Bosons with pair hopping on the plane of coupled ladders at filling 1/2

Each site of the infinite plane of coupled ladders (a square lattice whose horizontal bonds are, column by column, rungs and links) holds any number of bosons, n = b†b. A site has 2 leg bonds, 1 rung bond and 1 link bond.
H = −Σ_leg K_ij − ½ Σ_rung K_ij − ¼ Σ_link K_ij + Σ u_i, with K_ij = b_i†b_j + (1/8)b_i†²b_j² + h.c. and u = n(n − 1).
Bound e, the lowest energy per site at mean density ⟨n⟩ = 1/2.

Bounds and percentage ranges are rounded outwards (lower ends down, upper ends up), and the tail's coefficients down. Gaps and other percentages come from the printed numbers.

Anderson's bound writes H as a sum of overlapping cluster Hamiltonians h, each at least its lowest level. A chemical potential handles the density: replacing u by v = u + 2.2n shifts e by 1.1. Each h conserves N = Σ n, so small N can be diagonalized (levels at or near the minimum are rounded down, to certified floors). For the tail of large N, h is bounded by a sum of one-site floors, since K_ij ≤ κ_i + κ_j with κ = (7/8)n + (1/8)n².
A leg bond has h = −K₁₂ + (4/11)(v₁ + v₂). On |1, 1⟩, |2, 0⟩ (symmetrized) it is [1.6, −2; −2, 457/220]. For N = 0…2 the lowest levels are 0, −0.2001, −0.176. For whole n the floor is (21/88)n² − (193/440)n ≥ 0.3n − 23/44 on each end, so h ≥ 0.3N − 23/22, which is at least −0.1455 from N = 3 on.
A rung bond has 1/2 times the h of a leg bond.
A link bond has 1/4 times the h of a leg bond.
So e ≥ −1.1 − 0.2001 + 1/2 × (−0.1001) + 1/2 × (−0.0501) ≥ −1.376.

For the star of bonds around a site, let h be 0.54u + 1.15n at the centre, plus the mean of 0.33u + 0.85n − K over its 2 leg neighbours, plus 0.09u + 0.2n − 0.25K for its rung neighbour, plus 0.04u + 0.09n − 0.125K for its link neighbour. For N = 0…6 the lowest levels are 0, −0.098, −0.14, −0.1413, −0.107, −0.039, 0.062, and none is below 0.196 from there to N = 9. For whole n the floor is 0.36812n² − 0.59313n ≥ 0.1n − 0.32501 on the centre, 0.1025n² − 0.1775n ≥ 0.1n − 0.175 on each of 2 tips, 0.05875n² − 0.10875n ≥ 0.1n − 0.1825 on one tip and 0.024375n² − 0.059375n ≥ 0.1n − 0.25875 on one tip, so h ≥ 0.1N − 1.11626, which is at least −0.1163 from N = 10 on. The stars add up to H with u replaced by u + 2.29n, so e ≥ −1.145 − 0.1413 ≥ −1.287.

Trial states bound e from above. The best Gutzwiller product of one-site states that was found has probabilities P(0), P(1), … ≈ 0.581, 0.346, 0.066, 0.007, <0.001, … with |⟨b⟩| = 0.70. From its unrounded amplitudes, on-site energy 0.17764 and hopping −1.41459 give e ≤ −1.236. Products of clusters of 2 sites, holding 1/2 of the leg bonds, give −1.239. Those of 4 sites, holding 3/4 of the leg bonds, give −1.241.

In the table, a cluster's bonds first have equal weights within a class, each with its share of its ends. Then each u, n and bond gets its own weight. The chemical potential is optimized for every entry. Sectors up to the listed N are certified one by one, on symmetric states, which hold the lowest level by Perron–Frobenius. A double star is a bond and every bond that touches it. 'With all neighbours' adds every adjacent site, and all bonds among them. An asterisk means that the tail's floor is reached, so a higher N could do better. Gaps from the reweighted bounds to −1.241 are relative to T = 1.41, the size of the hopping energy in the cluster product.
clusters | sites | N ≤ | states in the largest sector | e ≥ (equal) | e ≥ (reweighted) | gap | seconds
bonds | 2, 2, 2 | 24 | 13 | −1.376 | −1.376 | 9.6% | 0.2
4-rings | 4, 4 | 6 | 24 | −1.307 | −1.307 | 4.7% | 0.07
stars | 5 | 9 | 420 | −1.287 | −1.286 | 3.2% | 0.4
two 4-rings on one bond | 6, 6, 6 | 9 | 1001 | −1.286 | −1.283 | 3.0% | 0.9
double stars | 8, 8, 8 | 14 | 58200 | −1.277 | −1.273* | 2.3% | 30
bonds with all neighbours | 8, 8, 8 | 14 | 58200 | −1.276 | −1.273* | 2.3% | 35

For the bonds with all neighbours, leaving the weights of n, of u or of the bonds unoptimized gives −1.275, −1.275 or −1.275. With all weights free, also making equivalent sites agree on every P(n) up to n = 4 gives −1.272. Thus −1.272 ≤ e ≤ −1.241, and the Gutzwiller bound is too high by 0.35% to 2.6% of T.

With the hopping scaled by s, using reweighted two 4-rings on one bond:
s | e ≥ | Gutzwiller e ≤ | its largest |⟨b⟩|
1/4 | −0.270 | −0.233 | 0.64
1/2 | −0.594 | −0.546 | 0.68
3/4 | −0.935 | −0.886 | 0.70
5/4 | −1.635 | −1.592 | 0.70
As e is concave in s, the true hopping energy at s = 1 is at least (−1.635 + 1.241)/0.25 = −1.576 and at most (−1.241 + 0.27)/0.75 < −1.294.